Hydrogen in a hard sphere with an axial octupole and a magnetic field

In atomic units and without spin, H = ½(p + A)² − 1/r + 0.08(2z³ − 3x²z − 3y²z), with A = 0.2(−y, x, 0), in the continuum ball r < 3, with ψ = 0 at its wall. Enclose E, the lowest level with L_z = 0. Levels are counted within that sector.

Bounds are rounded outwards (lower ones and floors down, upper ones up). Gaps come from the printed numbers.

Split off U = 0.08(2z³ − 3x²z − 3y²z) + 0.02(x² + y²), which is at least −4.32 in the ball. The rest, including 0.2L_z, separates, and local energies bound its first levels:
level | orbital | at least | with U = −4.32
1 | 1s | −0.424 | −4.744
2 | 2p | 0.481 | −3.839
3 | 2s | 1.111 | −3.209
4 | 3d | 1.292 | −3.028
5 | 4f | 2.203 | −2.117
6 | 3p | 2.516 | −1.804
7 | 5g | 3.237 | −1.083
8 | 3s | 3.734 | −0.586
9 | 4d | 3.909 | −0.411
10 | 6h | 4.398 | 0.078
11 | 5f | 5.405 | 1.085

Try f = (3 − r)Y(0, 0), where Y(ℓ, m) are normalized spherical harmonics with Condon–Shortley signs.
  (2z³ − 3x²z − 3y²z)Y(0, 0) = r³[(2√7/7)Y(3, 0)], and ⟨r³⟩ = 135/28.
  (x² + y²)Y(0, 0) = r²[(2/3)Y(0, 0) − (2√5/15)Y(2, 0)], and ⟨r²⟩ = 18/7.
With ⟨½p²⟩ = 5/9 and ⟨1/r⟩ = 5/6, E ≤ 5/9 − 5/6 + 6/175 ≤ −0.243, and the variance is 0.4747. Temple's bound E ≥ ⟨H⟩ − variance/(ρ − ⟨H⟩) needs a floor ρ under level 2 but above ⟨H⟩, and −3.839 is too low.

To raise it, replace U by sU − 4.32(1 − s), so that every level rises with s. A floor ρ for one level then stays valid at larger s. There, each negative root of (H − ρ)v = μ(H − ρ)²v in a basis gives a floor ρ + 1/μ for one of the levels below (Lehmann). With 105 polynomials, and each s chosen beforehand from their Ritz values:
s | floor used | new floors, from level 1 | seconds, given the matrices
0.2 | 1.085 for level 11 | −3.877, −2.979, −2.346, −2.160, −1.243, −0.945, −0.205, 0.284, 0.448, 0.961 | 0.005
0.3 | 0.961 for level 10 | −3.444, −2.556, −1.921, −1.728, −0.805, −0.522, 0.238, 0.717, 0.870 | 0.005
0.4 | 0.717 for level 8 | −3.012, −2.137, −1.502, −1.296, −0.367, −0.103, 0.683 | 0.004
0.55 | 0.683 for level 7 | −2.364, −1.519, −0.884, −0.648, 0.288, 0.523 | 0.004
0.75 | 0.288 for level 5 | −1.503, −0.713, −0.077, 0.218 | 0.004
0.8 | 0.218 for level 4 | −1.288, −0.515, 0.123 | 0.004
0.95 | 0.123 for level 3 | −0.645, 0.069 | 0.004
With ρ = 0.069 as the floor for level 2, the single function f gives about −0.2435 − 0.4747/0.3125, so E ≥ −1.8. Three orthogonal functions, each normalized, do better:
function | row of H | row of H² | coefficient
(3 − r)Y(0, 0) | −0.243, 0.464, 0.402 | 0.5340, 0.7613, 1.2076 | 10
(3 − r)(r − 3/2)Y(0, 0) | 0.464, 1.207, 0.532 | 0.7613, 3.6225, 3.0307 | −2
r³(3 − r)Y(3, 0) | 0.402, 0.532, 2.648 | 1.2076, 3.0307, 13.4062 | −1
That mixture has ⟨H⟩ ≈ −41.296/105 ≈ −0.393, ⟨H²⟩ ≈ 38.815/105 ≈ 0.3697 and variance 0.215, so −0.86 ≤ E ≤ −0.39.

Lehmann's lower bound is Temple's for the best mixture. Here it and Ritz's upper bound use polynomials in r, x, y and z that vanish at the wall, and Δ ≈ 0.692 is the distance to level 2.
degree | functions | Lehmann from 0.069 | Ritz | gap/Δ | seconds, given the matrices
1 | 1 | −1.8 | −0.2 | 2.3 | 0.003
2 | 3 | −0.87 | −0.37 | 0.72 | 0.003
3 | 6 | −0.55 | −0.40 | 0.22 | 0.003
4 | 10 | −0.482 | −0.425 | 0.082 | 0.003
5 | 15 | −0.4370 | −0.4295 | 0.011 | 0.003
7 | 28 | −0.4342 | −0.4302 | 0.0058 | 0.003
9 | 45 | −0.43056 | −0.43040 | 2.3e-4 | 0.004
11 | 66 | −0.4304156 | −0.4304079 | 1.1e-5 | 0.005
14 | 105 | −0.430408195 | −0.430408132 | 9.1e-8 | 0.007
The first floor, −3.839, is below E itself.

The best function has ⟨2z³ − 3x²z − 3y²z⟩ ≈ −0.818 (f has 0) and ⟨x² + y²⟩ ≈ 1.09 (f has 1.71), and its largest weights are 0.9859 on Y(0, 0), 0.0118 on Y(3, 0), 0.0013 on Y(2, 0), 5.9e-4 on Y(1, 0) and 2.2e-4 on Y(4, 0) (uncertified).

Scaling the applied fields:
factor | steps in s | level 2's floor before | after | lower | upper
0.1 | 1 | 0.049 | 0.479 | −0.42400 | −0.42399
0.3 | 3 | −0.815 | 0.463 | −0.42428 | −0.42427
0.7 | 7 | −2.543 | 0.379 | −0.42619 | −0.42618
1 | 7 | −3.839 | 0.069 | −0.43041 | −0.43040
At factor 1.3 no bound was found.